Sum-rule bounds on the polarizability of HOAs

HOAs lies in the yz plane, with z pointing from O to As and H on the +y side. It has O–H = 0.97 Å, O–As = 1.78 Å and ∠HOAs = 110°. Ĥ is the Coulomb Hamiltonian of 8 electrons (34 more are frozen) in 8 orbitals: 14a′² 5a″² 15a′² 16a′² of Hartree–Fock (RHF) in aug-cc-pVDZ, and the 4 virtual combinations spanning their coupled response to an electric field along y. Its rounded integrals define a finite-basis problem, not the continuum one. Energies are in Eh, with totals counted from E(RHF) = −2309.567 Eh. The Fock levels are 14a′ −0.649 (66% on O), 5a″ −0.534 (91% on O), 15a′ −0.513 (51% on As), 16a′ −0.286 (95% on As), v₁ 0.153, v₂ 0.272, v₃ 0.341 and v₄ 0.399. Percentages are uncertified weights of orbitals on atoms and, below, of vectors in excitations i → a of the RHF determinant (only the largest are listed).

ψ is the lowest of 924 ¹A′ states (in Cs). An excited state n, at ω above it, has strength s = |⟨n|Y|ψ⟩|², where Y sums the electrons' coordinates. Bound α_yy = 2Σs/ω in atomic units, from the sums m_k = Σsωᵏ, which are expectation values in ψ, and a sharp floor under ω. Bounds are rounded outwards. Widths are taken from the printed bounds; other table entries, intermediate steps and diagnostics use unrounded values.

Y takes ψ into 923 excited ¹A′ states, as 53% 16a′ → v₁, 10% 5a″ → v₄ and 7.4% 16a′ → v₂. The lowest (97% 16a′ → v₁) has ω ≥ Δ = 0.238. Both ψ and Δ come from an untimed diagonalization, and are then verified. The sums are m₀ = 6.97526, m₁ = 2.92127, m₂ = 1.49531 and m₃ = 0.888703. Putting every ω at Δ gives Unsöld's α_yy ≤ 2m₀/Δ = 13.951/0.238 ≈ 58.7. The mean is a₁ = m₁/m₀ = 0.41880, so by convexity α_yy ≥ 13.951/0.41880 ≈ 33.3. With the variance b₁² = m₂/m₀ − a₁² ≈ 0.03898, the worst case is a 2×2 matrix with elements a₁, b₁ and a* that has one level at Δ. That needs a* = 0.238 + 0.03898/(0.41880 − 0.238) ≈ 0.4536, so α_yy ≤ 13.951/(0.41880 − 0.03898/0.4536) ≈ 42.0. From m₃ the true element is a₂ ≈ 0.5466, and 13.951/(0.41880 − 0.03898/0.5466) ≈ 40.1 is a lower bound again. In general the sums through m_2k fix k Lanczos steps, and α_yy = 2m₀/(a₁ − b₁²/(a₂ − b₂²/…)). As the derivatives of 1/ω alternate in sign, this is too low when cut off after a_k (Gauss), and too high when closed by the a* that puts a pole at Δ (Radau):
k | a_k | b_k | a* | α_yy ≥ | ≤ | width/middle
1 | 0.4188 | 0.1974 | 0.4536 | 33.3 | 42.0 | 23%
2 | 0.5466 | 0.2318 | 0.8157 | 40.1 | 41.4 | 3.2%
3 | 1.440 | 0.7012 | 1.025 | 40.75 | 41.11 | 0.88%
4 | 1.760 | 0.8661 | 1.259 | 40.92 | 41.05 | 0.32%
5 | 1.720 | 0.8397 | 1.770 | 40.997 | 41.037 | 0.098%
6 | 2.761 | 1.140 | 1.549 | 41.018 | 41.032 | 0.034%
7 | 2.564 | 1.370 | 2.087 | 41.0249 | 41.0304 | 0.013%

The 7 steps take 9 ms. At k = 2, Gauss puts the rounded strengths 4.562 at 0.275 and 2.414 at 0.690, and Radau 3.534 at 0.238, 3.179 at 0.574 and 0.263 at 0.969. The uncertified spectrum's main lines are 3.17 at 0.238 (97% 16a′ → v₁), 0.819 at 0.353 (96% 16a′ → v₂) and 0.746 at 0.580 (48% 14a′ → v₁). Radau's pole at Δ gives 72% of its bound, and the real level 65% of α_yy. The upper side has 24% of the unrounded slack. The oscillator strengths sum to 2m₁ = 5.84, against 8 active electrons.

For comparison, coupled Hartree–Fock with all electrons and all of aug-cc-pVDZ gives α_yy = 40.4 (uncertified). At a frequency ν < 0.238, 2/ω becomes 1/(ω − ν) + 1/(ω + ν). At k = 7, the ν² coefficient of α_yy lies in [533.6, 535.1], and α_yy(ν) in:
ν | k = 1 | k = 2 | k = 7
0.071 | [34.2, 45.2] | [42.5, 44.4] | [43.953, 43.969]
0.14 | [37.5, 59.3] | [52.0, 57.8] | [56.42, 56.56]
0.21 | [44.4, 155.3] | [87.0, 147.5] | [132.8, 138.4]

Changing ∠HOAs from 110°, with new orbitals:
∠HOAs | Δ | m₀ | a₁ | b₁ | α_yy at k = 1 | at k = 7
90° | 0.230 | 7.065 | 0.4336 | 0.210 | [32.5, 42.2] | [41.1123, 41.1204]
120° | 0.241 | 6.929 | 0.4138 | 0.194 | [33.4, 41.8] | [40.9199, 40.9250]
140° | 0.245 | 6.817 | 0.4070 | 0.194 | [33.5, 41.6] | [40.8508, 40.8543]

So α_yy falls at each step from 90° to 140°.